The transverse-field Ising model on a polyhedron of 10 triangles and 2 quadrilaterals, at Γ = 1.5

With Pauli matrices on 9 sites, H = C − Γ Σ Xᵢ and C = Σ J ZᵢZⱼ over 19 bonds:
J = 1 on the path 1–2–…–9, 1–5, 1–7, 2–8, 3–5, 3–6, 3–8, 4–6, 5–7, 6–8, 6–9, 7–9
Bound the lowest energy E₀.

Bounds are rounded outwards (lower ones down, upper ones up), and the values g(b) are rounded down before they are summed. Errors come from the printed bounds.

C is least, −7, in 20 configurations, such as {1,3,6,7} down, which frustrates 1–7, 2–8, 3–6, 4–5, 6–7, 8–9. So −7 − 9×1.5 = −20.5 ≤ E₀ ≤ −13.5, the energy with every X = 1. Give each site half of its bonds' energy, of size at most ½Σ|J|. Xᵢ anticommutes with that, so E₀ ≥ −4×√(1.5² + 1.5²) − 4×√(1.5² + 2.5²) − √(1.5² + 3²) ≥ −23.502. That ignores frustration. Sharing out only 0.25C, and bounding the rest by C's minimum, E₀ ≥ −0.75×7 − 4×√(1.5² + 0.375²) − 4×√(1.5² + 0.625²) − √(1.5² + 0.75²) ≥ −19.612.

No off-diagonal element is positive, so E₀ ≥ min Hψ/ψ over configurations, for any ψ > 0 (Barta). Take ψ = r^(C/2) with r = 0.801. If flipping site i raises C by 2bᵢ, then Hψ/ψ = Σ g(bᵢ) with g(b) = −b/2 − 1.5×0.801ᵇ, which is at least −3.397 at b = 6, −2.995 at 5, −2.618 at 4, −2.271 at 3, −1.963 at 2, −1.702 at 1, −1.5 at 0, −1.373 at −1, −1.338 at −2, −1.419 at −3, −1.644 at −4, −2.05 at −5, −2.68 at −6. The worst configuration at each value of C:
C | configurations | down spins of the worst | Hψ/ψ
−7 | 20 | {1,3,6,7} | 2g(3) + g(2) + 6g(1) ≥ −16.717
−5 | 74 | {1,3,6} | g(4) + 2g(3) + 3g(1) + 3g(−1) ≥ −16.385
−3 | 100 | {2,4,7} | g(5) + 2g(3) + g(1) + 4g(−1) + g(−2) ≥ −16.069
−1 | 84 | {3,7} | 2g(5) + 6g(−1) + g(−2) ≥ −15.566
1 | 84 | {1,6} | g(6) + g(3) + 5g(−1) + 2g(−3) ≥ −15.371
3 | 66 | {1,3} | g(5) + g(3) + g(1) + 2g(−1) + 3g(−3) + g(−4) ≥ −15.615
5 | 36 | {1,2,4} | g(3) + 2g(1) + 2g(−1) + 3g(−3) + g(−4) ≥ −14.322
7 | 28 | {1,4} | 2g(3) + 2g(−1) + 3g(−3) + g(−4) + g(−5) ≥ −15.239
9 | 8 | {3} | g(5) + 2g(−1) + 4g(−3) + g(−4) + g(−5) ≥ −15.111
11 | 2 | {1,2} | 2g(1) + 6g(−3) + g(−6) ≥ −14.598
13 | 8 | {1} | g(3) + g(−1) + 4g(−3) + 2g(−5) + g(−6) ≥ −16.1
19 | 2 | {} | 4g(−3) + 4g(−5) + g(−6) ≥ −16.556
So Barta's bound is E₀ ≥ −16.717.

The eigenvector certifies −15.61496 ≤ E₀ ≤ −15.61495. It has mean X ≈ 0.89, and weight ≈ 0.18 on the 20 minima of C. Optimized Barta and Rayleigh bounds, with sizes counted after symmetry, and errors from that upper end relative to the 2.11495 that it gains below −13.5:
  log ψ ∝ C (1 parameter): −16.701 (51%) and −15.572 (2.0%)
  a weight per bond (7 parameters): −16.512 (42%) and −15.589 (1.2%)
  + ZᵢZⱼ at distance 2 (13 parameters): −15.862 (12%) and −15.6127 (0.11%)
  + any function of each bᵢ (22 parameters): −15.671 (2.7%) and −15.61472 (0.011%)
Minimizing ⟨H⟩ subject only to ⟨O†O⟩ ≥ 0 needs no enumeration. It gives −15.783 (7.9%; 43 moments) with O spanned by 1 and single Paulis, −15.783 (7.9%; 108 moments) with bond ZZ too and −15.6203 (0.25%; 702 moments, 1 s) with all bond strings.

The two simple lower bounds at other fields, each retuned, with wC shared out among the sites and the rest bounded by C's minimum:
Γ | w | anticommutation ≥ | r | Barta ≥ | E₀ ≤
0.25 | 0.05 | −9.11 | 0.58 | −8.06 | −7.41
1 | 0.2 | −15.42 | 0.751 | −12.92 | −11.76
3 | 0.55 | −32.22 | 0.875 | −29.07 | −28.24
10 | 1 | −92.12 | 0.9544 | −90.76 | −90.43